Lattice gas on the compressed body-centred tetragonal lattice, with a hard core, V₅, V₆ and V₆′

The infinite compressed body-centred tetragonal lattice consists of the integer points (x, y, z) with all three coordinates even or all odd, with metric R² = 2x² + 2y² + z². Each site has an occupation n = 0 or 1, and H = Σ V nᵢnⱼ, counting each pair once, with couplings labelled by symmetry class. No two particles may form a pair of class 1, 2, 3 or 4.

class | R² | example | pairs per site
1 | 4 | (0,0,0) to (0,0,2) | 1
2 | 5 | (0,0,0) to (1,1,1) | 4
3 | 8 | (0,0,0) to (2,0,0) | 2
4 | 12 | (0,0,0) to (2,0,2) | 4
5 | 13 | (0,0,0) to (1,1,3) | 4
6 | 16 | (0,0,0) to (2,2,0), Δz = 0 | 2
6′ | 16 | (0,0,0) to (0,0,4), Δz = ±4 | 1

Bound the least energy per site E₀ at each density θ from 0 to close packing, for (V₅, V₆, V₆′) = (8, −6, 3), (8, −7, −6), (6, 6, 1), (20, 6, 13), (12, 10, −3) and (4, 3, 4).

With spatial averages θ = ⟨n⟩ and P = ⟨nᵢnⱼ⟩, the energy per site is E = 4V₅P₅ + 2V₆P₆ + V₆′P₆′. An inequality that holds in every state of a small cluster can be averaged over all the cluster's symmetry images. That makes it a linear constraint on these moments in any configuration, periodic or not. Below, a, b, c, … are the values on a cluster's sites, in order, and brackets give the classes of their pairs. Coexisting domains of two structures attain the chord between their points (θ, E). Kanamori's method proves a chord to be E₀ by writing E minus the chord as a sum of nonnegative terms.

For (8, −6, 3), E = 32P₅ − 12P₆ + 3P₆′. A search of periodic cells suggests these structures, with moments (θ, P₅, P₆, P₆′):
I: the empty lattice; (0, 0, 0, 0); E = 0
II: particles only where 2x + 2y + z ≡ 0 mod 8 (8-site cell, space group I4/mmm); (1/8, 0, 1/8, 0); E = −3/2
III: particles only where 3x + 3y + 2z ≡ 0 mod 12 (6-site cell, space group Cmmm); (1/6, 1/12, 1/6, 0); E = 2/3

On the pair a (0,0,0), b (2,2,0) [in class 6], L₁ = ⟨a(1−b)⟩ = θ − P₆ ≥ 0.
Chord I–II is exact, as E + 12θ = 12L₁ + 32P₅ + 3P₆′ ≥ 0.
On the 8-site cluster a (1,−1,−1), b (1,1,−1), c (0,0,0), d (2,0,0), e (1,−1,1), f (1,1,1), g (0,0,2), k (2,0,2) [ab, ac, ad, ae, af, bc, bd, be, bf, cd, ce, cf, cg, ck, de, df, dg, dk, ef, eg, ek, fg, fk, gk excluded; ag, ak, bg, bk in class 5], the integer N = a+b+c+d+e+f+g+k has ⟨N⟩ = 8θ and ⟨N²⟩ = 8θ + 8P₅, so (N−1)(N−2) ≥ 0 gives L₂ = 1 − 8θ + 4P₅ ≥ 0.
Chord II–III is exact, as E − (52θ − 8) = 12L₁ + 8L₂ + 3P₆′ ≥ 0.
On the tetrahedron a (1,1,−3), b (0,0,0), c (2,0,0), d (1,1,1) [bc, bd, cd excluded; ab, ac in 5; ad in 6′], N = b+c+d−a has ⟨N⟩ = 2θ and ⟨N²⟩ = 4θ − 4P₅ − 2P₆′, so N(N−1) ≥ 0 gives L₃ = θ − 2P₅ − P₆′ ≥ 0.
Also 1/6 − θ = (1/6)L₂ + (1/3)L₃ + (1/3)P₆′, so III is close-packed.

So at chemical potential μ the ground state has θ = 1/8 for −12 < μ < 52. A linear program at fixed θ also bounds E₀, starting from the range that the one-site moment leaves each term alone (Fréchet's inequalities). The table gives its bound at the θ of II and III as larger clusters are admitted, and the worst gap there, relative to |E| = 3/2 of II.

θ | 1/8 | 1/6 | gap
each term alone (Fréchet) | −3/2 | −2 | 178%
plus L on ≤ 4 sites | −3/2 | −2 | 178%
plus L on ≤ 8 sites | −3/2 | 2/3 | 0

For (8, −7, −6), E = 32P₅ − 14P₆ − 6P₆′. The candidates are:
I: θ = 0, E = 0
IV: particles only at (0,0,0), with periods (2,2,0), (2,−2,0), (0,0,4) (8-site cell, space group P4/mmm); (1/8, 0, 1/8, 1/8); E = −5/2
III: θ = 1/6, E = 1/3

Chord I–IV is exact, as E + 20θ = 14L₁ + 6L₃ + 44P₅ ≥ 0.
Chord IV–III is exact, as E − (68θ − 11) = 14L₁ + 11L₂ + 6L₃ ≥ 0.
So θ = 1/8 for −20 < μ < 68.

For (6, 6, 1), E = 24P₅ + 12P₆ + P₆′. The candidates are:
I: θ = 0, E = 0
V: particles only where 6x − y + 3z ≡ 0 mod 20 (10-site cell, space group P-1); (1/10, 0, 0, 0); E = 0
VI: particles only at (0,0,0), with periods (0,0,4), (2,2,2), (2,−2,2) (8-site cell, space group I4/mmm); (1/8, 0, 0, 1/8); E = 1/8
VII: particles only where 3x − 3y + 8z ≡ 0, 4 mod 24 (12-site cell, space group Cmcm); (1/6, 1/12, 1/12, 0); E = 3

Chord I–V is exact, as E = 24P₅ + 12P₆ + P₆′ ≥ 0.
On a (1,−1,−1), b (1,1,−1), c (0,0,0), d (2,0,0), e (0,2,0), f (2,2,0), g (1,−1,1), k (−1,1,1), l (1,1,1), m (3,1,1), o (0,0,2), p (2,0,2), r (0,2,2), s (2,2,2), t (1,−1,3), u (1,1,3), add these lines, whose means follow the arrows:
  k + m − (b + c + d + e + f + g + l + o + p + r + s + u) → −10θ
  ao + ap + bo + bp + br + bs + ct + cu + dt + du + eu + fu → 12P₅
  cf + de + os + pr − (gk + gm) → 2P₆
  at + bu → 2P₆′
  cs + dr + ep + fo − (ak + am + kt + mt) → 0, in a further class 7, with R² = 20
  eg + fg + gr + gs − (cm + dk + kp + mo) → 0, in a further class 8, with R² = 21
Over 114 allowed states the least sum is −1, so L₄ = 1 − 10θ + 12P₅ + 2P₆ + 2P₆′ ≥ 0.
Chord V–VI is exact, as E − (5θ − 1/2) = (1/2)L₄ + 18P₅ + 11P₆ ≥ 0.
On a (1,1,−1), b (0,0,0), c (2,0,0), d (0,2,0), e (2,2,0), f (1,−1,1), g (−1,1,1), k (1,1,1), l (3,1,1), m (0,0,2), o (2,0,2), p (0,2,2), r (2,2,2), s (1,1,3), add:
  −(g + l) − 2(a + b + c + f + k + m + o + s) → −18θ
  2(am + ao + bs + cs) → 8P₅
  2(fg + fl) → 4P₆
  2as → 2P₆′
  bl + cg + go + lm − (dl + eg + gr + lp) → 0, in class 8
Over 56 allowed states the least sum is −2, so L₅ = 1 − 9θ + 4P₅ + 2P₆ + P₆′ ≥ 0.
Chord VI–VII is exact, as E − (69θ − 17/2) = (5/2)L₂ + 5L₃ + 6L₅ ≥ 0.
So θ = 1/10 for 0 < μ < 5 and θ = 1/8 for 5 < μ < 69. At θ = 1/6 the linear program's bound, with Fréchet's inequalities always kept, drops from 3 to 13/6 without L₂, 13/6 without L₃ and 2 without L₅. No other single L matters there.

For (20, 6, 13), E = 80P₅ + 12P₆ + 13P₆′. The candidates are:
I: θ = 0, E = 0
V: θ = 1/10, E = 0
II: θ = 1/8, E = 3/2
VIII: particles only where 2x + 2y + z ≡ 0 mod 7 (7-site cell, space group C2/m); (1/7, 1/28, 1/14, 0); E = 26/7
VII: θ = 1/6, E = 23/3

Chord I–V is exact, as E = 80P₅ + 12P₆ + 13P₆′ ≥ 0.
Chord V–II is exact, as E − (60θ − 6) = 6L₄ + 8P₅ + P₆′ ≥ 0.
On a (1,1,−1), b (0,0,0), c (2,0,0), d (0,2,0), e (−1,−1,1), f (1,−1,1), g (−1,1,1), k (1,1,1), l (0,0,2), m (2,0,2), o (0,2,2), p (1,1,3), add:
  2e − (a + b + c + d + f + g + k + l + m + o + p) → −9θ
  al + am + ao + bp + cp + dp → 6P₅
  cd + fg + mo − 2ek → P₆
  ap → P₆′
  co + dm − (ae + ep) → 0, in class 7
  cg + df + fo + gm − (ce + de + em + eo) → 0, in class 8
Over 49 allowed states the least sum is −1, so L₆ = 1 − 9θ + 6P₅ + P₆ + P₆′ ≥ 0.
Chord II–VIII is exact, as E − (124θ − 14) = 2L₂ + 12L₆ + P₆′ ≥ 0.
Chord VIII–VII is exact, as E − (166θ − 20) = 14L₂ + 6L₅ + 7P₆′ ≥ 0.
So θ = 1/10 for 0 < μ < 60, θ = 1/8 for 60 < μ < 124 and θ = 1/7 for 124 < μ < 166. At θ = 1/6 the linear program's bound drops from 23/3 to 77/12 without L₂ and 20/3 without L₅. No other single L matters there.

For (12, 10, −3), E = 48P₅ + 20P₆ − 3P₆′. The candidates are:
I: θ = 0, E = 0
VI: θ = 1/8, E = −3/8
VII: θ = 1/6, E = 17/3

Chord I–VI is exact, as E + 3θ = 3L₃ + 54P₅ + 20P₆ ≥ 0.
Chord VI–VII is exact, as E − (145θ − 37/2) = (17/2)L₂ + 13L₃ + 10L₅ ≥ 0.
So θ = 1/8 for −3 < μ < 145. At θ = 1/6 the linear program's bound drops from 17/3 to 85/18 without L₂, 7/2 without L₃ and 4 without L₅. No other single L matters there.

For (4, 3, 4), E = 16P₅ + 6P₆ + 4P₆′. The candidates are:
I: θ = 0, E = 0
V: θ = 1/10, E = 0
VI: θ = 1/8, E = 1/2
VIII: θ = 1/7, E = 1
VII: θ = 1/6, E = 11/6

Chord I–V is exact, as E = 16P₅ + 6P₆ + 4P₆′ ≥ 0.
On a cluster of 17 sites, optimized weights (not listed), checked on all 139 allowed states, give L₇ = 15 − 144θ + 116P₅ + 28P₆ + 29P₆′ ≥ 0.
On a (0,0,−2), b (−1,−1,−1), c (1,−1,−1), d (−1,1,−1), e (1,1,−1), f (0,−2,0), g (−2,0,0), k (0,0,0), l (2,0,0), m (0,2,0), o (−1,−1,1), p (1,−1,1), r (−1,1,1), s (1,1,1), t (0,−2,2), u (−2,0,2), v (0,0,2), w (2,0,2), β (0,2,2), γ (−1,−1,3), ζ (1,−1,3), η (−1,1,3), κ (1,1,3), ξ (0,0,4), add:
  −(f + g + l + m + t + u + w + β) − 2(b + c + d + e + o + p + r + s + γ + ζ + η + κ) − 4(k + v) → −40θ
  2(bv + cv + dv + ev + kγ + kζ + kη + kκ) + bt + bu + ct + cw + du + dβ + ew + eβ + fγ + fζ + gγ + gη + lζ + lκ + mη + mκ → 32P₅
  2(fg + fl + gm + lm + tu + tw + uβ + wβ) → 16P₆
  2(bγ + cζ + dη + eκ) → 8P₆′
  bζ + bη + cγ + cκ + dγ + dκ + eζ + eη − (at + au + aw + aβ + fξ + gξ + lξ + mξ) → 0, in a further class 9, with R² = 24
Over 906 allowed states the least sum is −4, so L₈ = 1 − 10θ + 8P₅ + 4P₆ + 2P₆′ ≥ 0.
Chord V–VI is not proved: E − (20θ − 49/24) = (1/60)L₅ + (1/15)L₇ + (41/40)L₈ ≥ 0 falls 1/24 short, at moments (1/8, 1/96, 1/48, 1/24) for which no structure was found.
Chord VI–VIII is not proved: E − (28θ − 73/24) = (121/60)L₅ + (1/15)L₇ + (1/40)L₈ ≥ 0 falls 1/24 short, at moments (1/8, 1/96, 1/48, 1/24) for which no structure was found.
Chord VIII–VII is exact, as E − (35θ − 4) = L₂ + 3L₅ + P₆′ ≥ 0.
At θ = 1/6 the linear program's bound drops from 11/6 to 7/4 without L₂ and 4/3 without L₅. No other single L matters there.

The searches whose results were kept took 2 s, with candidate clusters and inequalities already listed.